Anticommutation bounds for the Kitaev model in a field on a 12-site fragment of the square lattice

With Pauli matrices X, Y, Z on 12 sites, H is the sum of
−2XᵢXⱼ on i–j = 1–6, 2–7, 3–4, 5–10, 8–9
−2YᵢYⱼ on i–j = 2–3, 4–9, 5–6, 7–8, 10–11
−ZᵢZⱼ on i–j = 3–8, 4–5, 6–11, 7–12, 9–10
−2Zᵢ on every site
Bound its lowest eigenvalue E₀.

Bounds, including those on the stars' eigenvalues, are rounded outwards (lower ones down, upper ones up). Percentages come from the printed bounds.

The 27 terms alone give E₀ ≥ −22×2 − 5×1 = −49. If strings P anticommute in pairs, (Σ cP)² = Σ c². Split H into such groups, and add up their minima:
  −2X₁X₆ − 2Y₅Y₆ − 2Z₆ ≥ −√12
  −2X₂X₇ − 2Y₇Y₈ − 2Z₇ ≥ −√12
  −2X₃X₄ − 2Y₂Y₃ − 2Z₃ ≥ −√12
  −2X₅X₁₀ − 2Y₁₀Y₁₁ − 2Z₁₀ ≥ −√12
  −2X₈X₉ − 2Y₄Y₉ − 2Z₉ ≥ −√12
  the 12 terms left, one by one, ≥ −19
So E₀ ≥ −5×√12 − 5×1 − 7×2 ≥ −36.321.

Halving some terms between two groups does better:
  −X₁X₆ − Y₅Y₆ − 2Z₆ ≥ −√6
  −X₁X₆ − 2Z₁ ≥ −√5
  −X₂X₇ − Y₂Y₃ − 2Z₂ ≥ −√6
  −X₂X₇ − Y₇Y₈ − 2Z₇ ≥ −√6
  −X₃X₄ − Y₂Y₃ − 2Z₃ ≥ −√6
  −X₃X₄ − Y₄Y₉ − 2Z₄ ≥ −√6
  −X₅X₁₀ − Y₅Y₆ − 2Z₅ ≥ −√6
  −X₅X₁₀ − Y₁₀Y₁₁ − 2Z₁₀ ≥ −√6
  −X₈X₉ − Y₄Y₉ − 2Z₉ ≥ −√6
  −X₈X₉ − Y₇Y₈ − 2Z₈ ≥ −√6
  −Y₁₀Y₁₁ − 2Z₁₁ ≥ −√5
  the 6 terms left, one by one, ≥ −7
So E₀ ≥ −9×√6 − 2×√5 − 5×1 − 2 ≥ −33.518.

Or split H into stars, each with the field on a site and half of each of its bonds. Their lowest eigenvalues are at least −2.237 for {1}, −2.45 for {2}, −2.873 for {3…10}, −2.693 for {11} and −2.5 for {12}, so E₀ ≥ −32.864.

From above, take a stabilizer state with Z₁ = Z₂ = Z₃ = Z₄ = Z₅ = Z₆ = Z₇ = Z₈ = Z₉ = Z₁₀ = Z₁₁ = Z₁₂ = +1. Then Z₃Z₈ = Z₃·Z₈ = +1, Z₄Z₅ = Z₄·Z₅ = +1, Z₆Z₁₁ = Z₆·Z₁₁ = +1, Z₇Z₁₂ = Z₇·Z₁₂ = +1 and Z₉Z₁₀ = Z₉·Z₁₀ = +1. The other 10 terms average 0, as each anticommutes with one of these (X₁X₆ with Z₁, X₂X₇ with Z₂, X₃X₄ with Z₃, X₅X₁₀ with Z₅, X₈X₉ with Z₈, Y₂Y₃ with Z₂, Y₄Y₉ with Z₄, Y₅Y₆ with Z₅, …). So E₀ ≤ −12×2 − 5×1 = −29.

A Lanczos vector on 4096 states certifies E₀ ≤ −32.30926. Relative to that upper bound, the groups are 3.7% off, the stars 1.7% and the stabilizer state 10%. A moment bound minimizes ⟨H⟩ requiring only ⟨O†O⟩ ≥ 0, for O in the span of 1 and:
  the 36 single Paulis (128 moments after symmetry): E₀ ≥ −33.592, 4.0% off
  the 27 terms, knowing only which anticommute (Lovász): E₀ ≥ −32.743, 1.3% off
  the terms, with their true products (317 moments): E₀ ≥ −32.439, 0.40% off
  + all strings on a site or bond (1469 moments, 1 s): E₀ ≥ −32.3116, 0.0072% off
  + products of touching terms (2074 moments, 3 s): E₀ ≥ −32.3100, 0.0023% off

Uncertified means of each type of term:
term | Lovász | last relaxation | a ground state
XX | 0.351 | 0.316 | 0.316
YY | 0.351 | 0.306 | 0.306
ZZ | 0.872 | 0.838 | 0.838
Z | 0.891 | 0.912 | 0.913